Closed-form bounds for a 16-site piece of the square lattice in the Hubbard model

The sites, with one orbital each, lie on a square grid:

 1   2   3   4   5       6   7
 8       9  10  11  12  13  14
                        15  16

The 19 nearest-neighbour bonds are 1–2–3–4–5, 6–7, 9–10–11–12–13–14, 15–16, 1–8, 3–9, 4–10, 5–11, 6–13, 7–14, 13–15 and 14–16. The Hamiltonian is H = −t Σ hᵢⱼ + U Σ nᵢ↑nᵢ↓, where hᵢⱼ = Σσ (c†ᵢσ cⱼσ + h.c.) hops along a bond. Here t = 1 and U = 4, so energies are in units of t.

We bracket E₀, the lowest energy of this finite lattice model with 16 electrons, from the bond graph and its spectrum. Working figures are rounded, while bounds come from interval arithmetic.

Bounds are rounded outwards (lower ones down, upper ones up), and working figures to the nearest. Gaps and percentages come from the printed bounds, and a percentage after “at least” is rounded down.

The graph is bipartite, with the eight sites 1, 3, 5, 6, 10, 12, 14 and 15 on one sublattice and eight on the other, so by Lieb's theorem the ground state has spin 0. Its adjacency matrix A has no zero eigenvalues, and the eigenvalues are ±x, where y = x² solves y⁸ − 19y⁷ + 133y⁶ − 431y⁵ + 694y⁴ − 559y³ + 211y² − 31y + 1 = 0. So x = 2.6188, 2.4619, 1.6670, 1.2103, 1, 0.7400, 0.4955 and 0.2097. Dropping the repulsion gives E₀ ≥ −2Σx ≥ −20.807.

Langer and Mattis's bound splits H − 16 by spin, into two copies of Tσ + Σsᵢ(nᵢσ − ½), where Tσ is one spin's hopping and sᵢ = 2nᵢ,−σ − 1 = ±1 is conserved. With s the diagonal matrix of those signs, each is at least −½tr√(A² + 1 − (As + sA)). Changing sign on one sublattice reverses only the last term, so by concavity it can be dropped:
E₀ ≥ 16 − tr√(A² + 1) ≈ 16 − 2(2.8032 + 2.6572 + 1.9439 + 1.5700 + 1.4142 + 1.2440 + 1.1160 + 1.0218) = −11.5406, and the certified bound is E₀ ≥ −11.541.

Counting closed walks avoids the eigenvalues. From tr A² = 38, Jensen's inequality gives E₀ ≥ 16 − 16√(19/8 + 1) ≥ −13.394. The graph has 19 bonds, 30 two-bond paths, 46 three-bond paths, nine three-armed stars, four 4-cycles, 12 tailed 4-cycles and two 6-cycles, so tr A⁴ = 2×19 + 4×30 + 8×4 = 190 and tr A⁶ = 2×19 + 12×30 + 6×46 + 12×9 + 48×4 + 12×12 + 12×2 = 1142. The Gauss rule with these moments of y = x² has nodes at the roots of 133y² − 921y + 608, 0.739 and 6.186, with weights 11.194 and 4.806. It can only overestimate √(y + 1), whose fourth derivative is negative, so E₀ ≥ −11.645, which recovers 94% of the 1.853 that Jensen lost.

For upper bounds, let the two spins fill the negative levels of −A with opposite staggered potentials ±Δ. At Δ = 1.5, with ω = √(x² + Δ²), each eigenvalue ±x contributes −x²/ω to the hopping energy and Δ/ω to the total staggered moment.

x | eigenvalues | ω | x²/ω | Δ/ω
2.6188 | 2 | 3.0180 | 2.2724 | 0.4970
2.4619 | 2 | 2.8829 | 2.1024 | 0.5203
1.6670 | 2 | 2.2425 | 1.2392 | 0.6689
1.2103 | 2 | 1.9274 | 0.7600 | 0.7783
1.0000 | 2 | 1.8028 | 0.5547 | 0.8320
0.7400 | 2 | 1.6726 | 0.3274 | 0.8968
0.4955 | 2 | 1.5797 | 0.1554 | 0.9495
0.2097 | 2 | 1.5146 | 0.0290 | 0.9904

The hopping energy is −14.8810, and the moment per site is m = 0.76665. Each site's double occupancy is (1 − mᵢ²)/4, and uneven moments only lower the total, so this spin-density wave's repulsion is at most 16(1 − m²) ≈ 6.5960, and E₀ ≤ −8.285. A self-consistent unrestricted determinant reaches −8.320, with |n↑ − n↓| = 0.88 (8), 0.81 (5, 6, 9, 15), 0.80 (7, 16), 0.78 (2, 12), 0.76 (1), 0.75 (4, 10, 14), 0.71 (3, 11) and 0.67 (13) on the sites in brackets.

The free determinant Φ can also be mixed with Σ(nᵢ↑ − ½)(nᵢ↓ − ½)Φ. Φ's bond orders pᵢⱼ = (sign A)ᵢⱼ are 0.515 (1–2), 0.848 (1–8), 0.700 (2–3), 0.418 (3–4), 0.423 (3–9), 0.741 (4–5), 0.249 (4–10), 0.432 (5–11), 0.562 (6–7), 0.592 (6–13), 0.677 (7–14), 0.749 (9–10), 0.419 (10–11), 0.682 (11–12), 0.526 (12–13) and 0.039 (13–14) up to symmetry. Before rounding, they have Σp⁴ = 2.937 over all pairs and Σp³ = 4.089 over bonds. By Wick's theorem the new state has norm² v = (16 + 2×2.937)/16 = 1.367, and lies (20.806 + 2×4.089)/(4v) = 5.301 above Φ. This two-state mixture has about −4.806 + 2.6505 − √(2.6505² + 16v), and gives E₀ ≤ −7.531.

A product of singlets puts the two-electron ground state on 1–8, 2–3, 4–5, 6–7, 9–10, 11–12, 13–15 and 14–16 (2 − √8 = −0.8284 each). The other 11 bonds average to zero, so E₀ ≤ −6.627.

With the unrestricted determinant, −11.541 ≤ E₀ ≤ −8.320, a gap of 39% of that state's binding energy from separate sites. A matrix-product state of bond dimension 200 reaches −9.806, so at least 46% of that gap is on the upper side. Redoing the closed-form constructions at other U, with Δ retuned (to 0, the free determinant, for U ≤ 1), gives:

U | E₀ ≥ | ≤ spin-density wave | ≤ two-state mixture | ≤ product of singlets | gap to the best of these
0.5 | −18.978 | −18.806 | −18.870 | −14.124 | 0.57%
1 | −17.440 | −16.806 | −17.052 | −12.492 | 2.3%
2 | −14.971 | −12.998 | −13.690 | −9.888 | 9.4%
8 | −7.697 | −4.567 | 4.122 | −3.777 | 69%
16 | −4.436 | −2.350 | 26.949 | −1.969 | 89%